27 particles with the Yukawa repulsion exp(−2r)/r in a periodic 2D cell

27 identical classical particles lie in a periodic cell of area 27, which is a 60° rhombus. They and their images interact by v(r) = exp(−2r)/r. Enclose e₀, the least value of the energy per particle e.

Bounds, including the one on the difference from the infinite crystal, are rounded outwards (lower ones down, upper ones up). Gaps come from the printed bounds.

The edges are 5.584, 5.584, and the wave exp(2πik·x) with indices (n₁ n₂) has k² = q/23.383, where q = n₁² + n₂² − n₁n₂. Take Ewald's split v = s + w with s = ∫ exp(−τr²) exp(−1/τ) dτ/√(πτ) over τ > π, and let a hat denote the Fourier transform. Then e = b + ½ Σ s(r) + ½ Σ m ŵ(k). The first sum is over a particle's partners and images, averaged over particles, and the second over k ≠ 0, with m = |Σ exp(2πik·x)|²/729. The constant is b = [ŵ(0) − w(0)]/2 = 0.3650503729. Both sums are nonnegative, so e₀ ≥ 0.3650.

A Bravais lattice fits if its reciprocal basis has integer indices with determinant ±27. The best found are:
basis | q | first three r (partners) | ½ Σ s | ½ Σ m ŵ | e, at most
(3 6) (3 −3) | 27, 27 | 1.075 (6), 1.861 (6), 2.149 (6) | 0.015195978 | 0.013296498 | 0.393542849
(1 5) (6 3) | 21, 27 | 0.948 (2), 1.075 (2), 1.291 (2) | 0.02020 | 0.01733 | 0.40259
(5 3) (1 6) | 19, 31 | 0.901 (2), 1.151 (2), 1.258 (2) | 0.0243 | 0.0205 | 0.4099
(1 4) (7 1) | 13, 43 | 0.746 (2), 1.356 (2), 1.448 (2) | 0.0663 | 0.0526 | 0.4840
None of 304 numerical descents beats the first.

Following Delsarte and Yudin, move a function g(x) = Σ g_k cos(2πk·x)/27 from the first sum to the second. Both stay nonnegative if g lies below s summed over images and g_k ≥ −ŵ(k), and the bound rises by [g₀ − g(0)]/2. Linear programs find g, and Taylor bounds on boxes prove the inequality. Gaps are relative to the 0.0285 between b and the upper bound. Unused waves have g_k = 0, so their ½ Σ m ŵ is dropped, which is listed for the best trial on the same scale. The relaxed (dual) optimum can give an unused wave an impossible m ≤ −0.002, and the first with k² < 5.5 is named.
q up to | waves | lower bound | gap | dropped | violated | seconds
7 | 30 | 0.3693 | 85% | 47% | m(3 3) = −0.41 | 0.1
13 | 54 | 0.3772 | 57% | 47% | m(4 4) = −0.36 | 0.1
25 | 90 | 0.3802 | 47% | 47% | – | 0.1
52 | 198 | 0.39353919 | 0.013% | under 0.1% | – | 0.4 (second of two passes)
76 | 282 | no gain | – | under 0.1% | – | 0.3
117 | 432 | 0.393542787 | 0.00022% | under 0.1% | – | 0.2 (second of two passes)
So 0.393542787 ≤ e₀ ≤ 0.393542849. The smallest gaps also reflect the solver's tolerance, which tightens from row to row.

Some waves of the best certificate, with m averaged over those related by symmetry (uncertified; 0 means zero within the solvers' tolerance):
indices | number | q | k | ŵ | ŵ + g_k | m, relaxed | m, trial
(1 1) | 6 | 1 | 0.207 | 0.899 | 0.920 | 0 | 0
(2 1) | 6 | 3 | 0.358 | 0.479 | 0.485 | 0 | 0
(2 2) | 6 | 4 | 0.414 | 0.366 | 0.366 | 0 | 0
(3 2) | 12 | 7 | 0.547 | 0.178 | 0.166 | 0 | 0
(3 3) | 6 | 9 | 0.620 | 0.115 | 0.100 | 0 | 0
(4 2) | 6 | 12 | 0.716 | 0.0630 | 0.0455 | 0 | 0
(4 3) | 12 | 13 | 0.746 | 0.0520 | 0.0345 | 0 | 0
(4 4) | 6 | 16 | 0.827 | 0.0297 | 0.0141 | 0 | 0
(5 3) | 12 | 19 | 0.901 | 0.0173 | 0.00420 | 0 | 0
(5 4) | 12 | 21 | 0.948 | 0.0122 | 0.0014 | 0 | 0
(5 5) | 6 | 25 | 1.034 | 0.00618 | 5.1×10⁻⁷ | 0 | 0
(6 3) | 6 | 27 | 1.075 | 0.00443 | 0 | 1 | 1
(6 4) | 12 | 28 | 1.094 | 0.00376 | 2.3×10⁻⁷ | 0 | 0
(6 5) | 12 | 31 | 1.151 | 0.00230 | 0.00014 | 0 | 0
(6 6) | 6 | 36 | 1.241 | 0.00103 | 0.0011 | 0 | 0
(7 4) | 12 | 37 | 1.258 | 0.000882 | 0.0013 | 0 | 0
(7 5) | 12 | 39 | 1.291 | 0.000643 | 0.0015 | 0 | 0

The infinite triangular crystal has e = 0.393542849. The trial matches that, and nothing in this cell is more than 6.2×10⁻⁸ lower.